Is the ground state in a magnetic field rotationally symmetric?

(a) A particle in the plane has H = −∇² − BL + B²r²/4 + v, with L its angular momentum, B = 1 and v = r²/2 − 16r. Let E(m) be its lowest energy with L = m. Without a field the ground state has m = 0. Prove or refute that it still has.
(b) As in (a), with B = 3.
(c) As in (a), with B = 4.

Bounds are rounded outwards (lower ones down, upper ones up). Differences and percentages come from the rounded numbers as printed.

(a) For ψ = rᵐe^(imθ)f(r) with m ≥ 0, f is a radial function in 2m + 2 dimensions with V = v + B²r²/4 − mB, and E(−m) = E(m) + 2mB.

For m = 5, V = 3r²/4 − 16r − 5. Take f = φ = r⁵⁹ e^(−6r), so that f′/φ = 59/r − 6. Averaging over the normalized φ², ⟨rⁿ⁺¹⟩/⟨rⁿ⟩ = (n + 130)/12, so ⟨1/r²⟩ = 3/344, ⟨1/r⟩ = 4/43, ⟨r⟩ = 65/6 and ⟨r²⟩ = 8515/72. Then
  kinetic = ⟨36 − 708/r + 3481/r²⟩ = 36 − 2832/43 + 10443/344 = 171/344
  potential = ⟨3r²/4 − 16r − 5⟩ = 8515/96 − 520/3 − 5 = −8605/96
and E(5) ≤ 171/344 − 8605/96 < −89.13.

For m = 0, V = 3r²/4 − 16r. For real W(r), integrating ‖ψ′ + Wψ‖² by parts gives H = A†A + U, with A = d/dr + W and U = V + div W − W², where div W = W′ + W/r (it is enough to treat ψ that vanish near r = 0). As A†A ≥ 0, E(0) ≥ inf U, and a number lies under U if the difference can be written with no negative term. With W = ar, U = (3/4 − a²)r² − 16r + 2a, and inf U is largest near a = 0.00878. For W = r/50,
  div W = 1/25 and W² = r²/2500
  U = 937r²/1250 − 16r + 1/25
  U + 2134/25 = 937r²/1250 − 16r + 427/5 = (937/1250)(r − 10000/937)² + 99/4685 ≥ 0
so E(0) ≥ −2134/25 = −85.36.

So the claim is false. Uncertified, the levels for m = 0 to 5 are −84.470, −85.461, −86.434, −87.389, −88.327 and −89.247. The proved E(0) − E(5) ≥ −85.36 + 89.13 = 3.77 is 79% of the numerical difference.

(b) For m = 5, V = 11r²/4 − 16r − 15. Take f = φ = r¹³ e^(−6r), so that f′/φ = 13/r − 6. Averaging over the normalized φ², ⟨rⁿ⁺¹⟩/⟨rⁿ⟩ = (n + 38)/12, so ⟨1/r²⟩ = 4/37, ⟨1/r⟩ = 12/37, ⟨r⟩ = 19/6 and ⟨r²⟩ = 247/24. Then
  kinetic = ⟨36 − 156/r + 169/r²⟩ = 36 − 1872/37 + 676/37 = 136/37
  potential = ⟨11r²/4 − 16r − 15⟩ = 2717/96 − 152/3 − 15 = −3587/96
and E(5) ≤ 136/37 − 3587/96 < −33.68.

For m = 0, V = 11r²/4 − 16r. With W = ar, U = (11/4 − a²)r² − 16r + 2a, and inf U is largest near a = 0.117. For W = r/3,
  div W = 2/3 and W² = r²/9
  U = 95r²/36 − 16r + 2/3
  U + 118/5 = 95r²/36 − 16r + 364/15 = (95/36)(r − 288/95)² + 4/285 ≥ 0
so E(0) ≥ −118/5 = −23.6.

So the claim is false. Uncertified, the levels for m = 0 to 5 are −21.648, −24.515, −27.127, −29.514, −31.708 and −33.738. The proved E(0) − E(5) ≥ −23.6 + 33.68 = 10.08 is 83% of the numerical difference.

(c) For m = 5, V = 9r²/2 − 16r − 20. The state f = e^(−a²r²/2) has ⟨rⁿ⁺²⟩/⟨rⁿ⟩ = (n + 12)/(2a²) and ⟨r⟩ = 693√π/(512a), and kinetic energy 6a². So ⟨H⟩ = 6a² + 27/a² − 693√π/(32a) − 20, which has a minimum near a = 1.04, and a = 1 gives E(5) ≤ 6 + 27 − 693√π/32 − 20 = 13 − 693√π/32 < −25.38.

For m = 0, V = 9r²/2 − 16r. With W = ar, U = (9/2 − a²)r² − 16r + 2a, and inf U is largest near a = 0.303. For W = r/2,
  div W = 1 and W² = r²/4
  U = 17r²/4 − 16r + 1
  U + 113/8 = 17r²/4 − 16r + 121/8 = (17/4)(r − 32/17)² + 9/136 ≥ 0
so E(0) ≥ −113/8 > −14.13.

So the claim is false. Uncertified, the levels for m = 0 to 5 are −12.214, −15.785, −18.736, −21.275, −23.523 and −25.553. The proved E(0) − E(5) ≥ −14.13 + 25.38 = 11.25 is 84% of the numerical difference.